Order of two Bloch levels at k = (0, 1, 0) in a body-centred orthorhombic lattice with space group Iba2

A particle in the infinite continuum has H = −∇² + V, with

V = −2.5 C₁ − C₂ + 2.5 C₃
C₁ = cos x cos y
C₂ = sin 2z
C₃ = sin x sin 2y cos z

The coordinates are the phases bᵢ·r of the conventional cell's reciprocal basis, so ∇² = ∂x² + 0.75∂y² + 1.25∂z², with energies in units of ħ²b₁²/2m. Reciprocal vectors G = (h, j, l) have integer entries with h + j + l even, and |G|² = h² + 0.75j² + 1.25l².

At Bloch vector k = (0, 1, 0), sector A is even under (x, y, z) → (−x, −y, z) and (−x, y, z + π). Sector B is even under (−x, y, z + π), and odd under (x, −y, z + π). Bound their lowest levels, E_A and E_B, and Δ = E_B − E_A.

Bounds are rounded outwards (lower ones down, upper ones up). Percentages, and bounds on Δ for this V, come from the printed numbers.

Term by term V ≥ −(2.5×1 + 1×1 + 2.5×1) = −6, and subdividing the cell proves V ≥ v = −3.76.

Sector A has symmetrized waves of kinetic energy 0.75, 1, 3, …, of which nine are needed.

function | kinetic energy t | mean square
f₁ = cos y | 0.75 | 1/2
f₂ = cos x | 1 | 1/2
f₃ = sin x sin y cos z | 3 | 1/8
f₄ = cos x cos 2y | 4 | 1/4
f₅ = cos 2x cos y | 4.75 | 1/4
f₆ = cos y sin 2z | 5.75 | 1/4
f₇ = cos x sin 2z | 6 | 1/4
f₈ = sin 2x sin 2y cos z | 8.25 | 1/8
f₉ = sin x sin 3y cos z | 9 | 1/8

C₁f₁ = (1/2) f₂ + (1/2) f₄
C₂f₁ = f₆
C₃f₁ = (1/2) f₃ + (1/2) f₉
Vf₁ = −1.25 f₂ + 1.25 f₃ − 1.25 f₄ − f₆ + 1.25 f₉
C₁f₂ = (1/2) f₁ + (1/2) f₅
C₂f₂ = f₇
C₃f₂ = (1/2) f₈
Vf₂ = −1.25 f₁ − 1.25 f₅ − f₇ + 1.25 f₈

So f₁ has energy θ = 0.75, and squared couplings (after normalization) w₂ = 1.25² = 1.5625, w₃ = 1.25²/4 = 0.390625, w₄ = 1.25²/2 = 0.78125, w₆ = 1²/2 = 0.5 and w₉ = 1.25²/4 = 0.390625. Orthogonal to f₁ and f₂, H ≥ t + v ≥ 3 − 3.76 = −0.76. So E = −1.4 is a lower bound if the Schur complement of H − E on f₁ and f₂ is nonnegative. Each other function lowers that by at most the product of its couplings over t + v − E, which leaves 1/2 × [[a, b], [b, c]], with
a = 2.15 − 0.390625/0.64 − 0.78125/1.64 − 0.5/3.39 − 0.390625/6.64 ≥ 0.856
c = 2.4 − 0.78125/2.39 − 0.5/3.64 − 0.390625/5.89 ≥ 1.869
b = −1.25
As a > 0 and ac ≥ b², E_A ≥ −1.4. From above, f₁ + u f₂ has energy (0.75 − 2.5 u + u²)/(1 + u²), and u = 0.9 gives E_A ≤ −0.38.

Sector B starts at t = 0.75, 3, 3, …, of which eleven are needed.

function | t | mean square
g₁ = sin y | 0.75 | 1/2
g₂ = sin x cos y cos z | 3 | 1/8
g₃ = cos x sin 2y | 4 | 1/4
g₄ = cos 2x sin y | 4.75 | 1/4
g₅ = sin 2x cos z | 5.25 | 1/4
g₆ = sin y sin 2z | 5.75 | 1/4
g₇ = sin 3y | 6.75 | 1/2
g₈ = sin x cos 3y cos z | 9 | 1/8
g₉ = cos x sin 2y sin 2z | 9 | 1/8
g₁₀ = cos 2x sin 3y | 10.75 | 1/4
g₁₁ = sin 2x cos 4y cos z | 17.25 | 1/8

C₁g₁ = (1/2) g₃
C₂g₁ = g₆
C₃g₁ = (1/2) g₂ − (1/2) g₈
Vg₁ = 1.25 g₂ − 1.25 g₃ − g₆ − 1.25 g₈
C₁g₃ = (1/4) g₁ + (1/4) g₄ + (1/4) g₇ + (1/4) g₁₀
C₂g₃ = g₉
C₃g₃ = (1/4) g₅ − (1/4) g₁₁
Vg₃ = −0.625 g₁ − 0.625 g₄ + 0.625 g₅ − 0.625 g₇ − g₉ − 0.625 g₁₀ − 0.625 g₁₁

Here θ = 0.75, and w₂ = 1.25²/4 = 0.390625, w₃ = 1.25²/2 = 0.78125, w₆ = 1²/2 = 0.5 and w₈ = 1.25²/4 = 0.390625. Keeping g₁ and g₃, with E = −1.05 below 3 − 3.76:
a = 1.8 − 0.390625/0.29 − 0.5/3.04 − 0.390625/6.29 ≥ 0.226
c = 2.525 − 0.1953125/2.04 − 0.1953125/2.54 − 0.390625/4.04 − 0.25/6.29 − 0.1953125/8.04 − (25/256)/14.54 ≥ 2.184
b = −0.625
As a > 0 and ac ≥ b², E_B ≥ −1.05. From above, g₁ + u g₃ has energy (0.75 − 1.25 u + 2 u²)/(1 + 0.5 u²), and u = 0.36 gives E_B ≤ 0.53.

So far −0.67 ≤ Δ ≤ 1.93, which leaves the order open. Now let P project on a sector's n functions of least kinetic energy, listed above or not. Ritz's upper bound ignores the rest. Schur's lower bound keeps the couplings to them, but lowers V to −3.76 among them. Aronszajn's lowers W = V + 3.76 ≥ 0 to WP(PWP)⁻¹PW, and also bounds the second level, which Temple's inequality needs.

sector | n | Ritz (upper) | Schur | Aronszajn | Temple | (upper − best lower)/splitting | time
A | 1 | 0.75 | −3.22 | −2.79 | no bound | 376% | 4 ms
A | 4 | −0.44 | −1.14 | −1.01 | −2.91 | 61% | 5 ms
A | 10 | −0.702 | −0.793 | −0.785 | −0.946 | 8.8% | 5 ms
A | 23 | −0.7588 | −0.7635 | −0.7633 | −0.7837 | 0.48% | 7 ms
A | 51 | −0.76221 | −0.76251 | −0.76250 | −0.76470 | 0.031% | 11 ms
A | 113 | −0.7624659 | −0.7624678 | −0.7624677 | −0.7624936 | 0.00019% | 28 ms
B | 1 | 0.75 | −1.13 | −0.94 | no bound | 180% | 4 ms
B | 3 | 0.59 | −0.61 | −0.43 | −8.05 | 108% | 4 ms
B | 7 | 0.36 | −0.03 | 0.02 | −0.44 | 36% | 4 ms
B | 16 | 0.190 | 0.174 | 0.175 | 0.114 | 1.6% | 5 ms
B | 36 | 0.1815 | 0.1783 | 0.1784 | 0.1577 | 0.33% | 8 ms
B | 82 | 0.178937 | 0.178921 | 0.178921 | 0.178704 | 0.0017% | 18 ms

Hence 0.9413869 ≤ Δ ≤ 0.9414047, and A is lower. Among all the levels at this k (uncertified), E_A is band 1 and E_B is band 3.

First-order perturbation theory gives Δ = 0, missing the splitting. Second order gives 0.75 − 1.5625/0.25 − 0.390625/2.25 − 0.78125/3.25 − 0.5/5 − 0.390625/8.25 ≈ −6.0613 for A, which is provably too low, by about 563% of |Δ|. For B it gives 0.75 − 0.390625/2.25 − 0.78125/3.25 − 0.5/5 − 0.390625/8.25 ≈ 0.1887, which is provably too high, by about 1.0% of |Δ|.

By Hellmann–Feynman, ⟨C⟩ is a level's slope in that term's amplitude. Every term has mean 0 in f₁ and g₁. The means in the converged states are uncertified, and the last column is proved.

term | mean in state A | in state B | Δ without the term
C₁ | 0.61 | 0.19 | [−0.000001, 0.000001]
C₂ | 0.20 | 0.21 | [0.948, 0.949]
C₃ | −0.08 | −0.18 | [1.07, 1.08]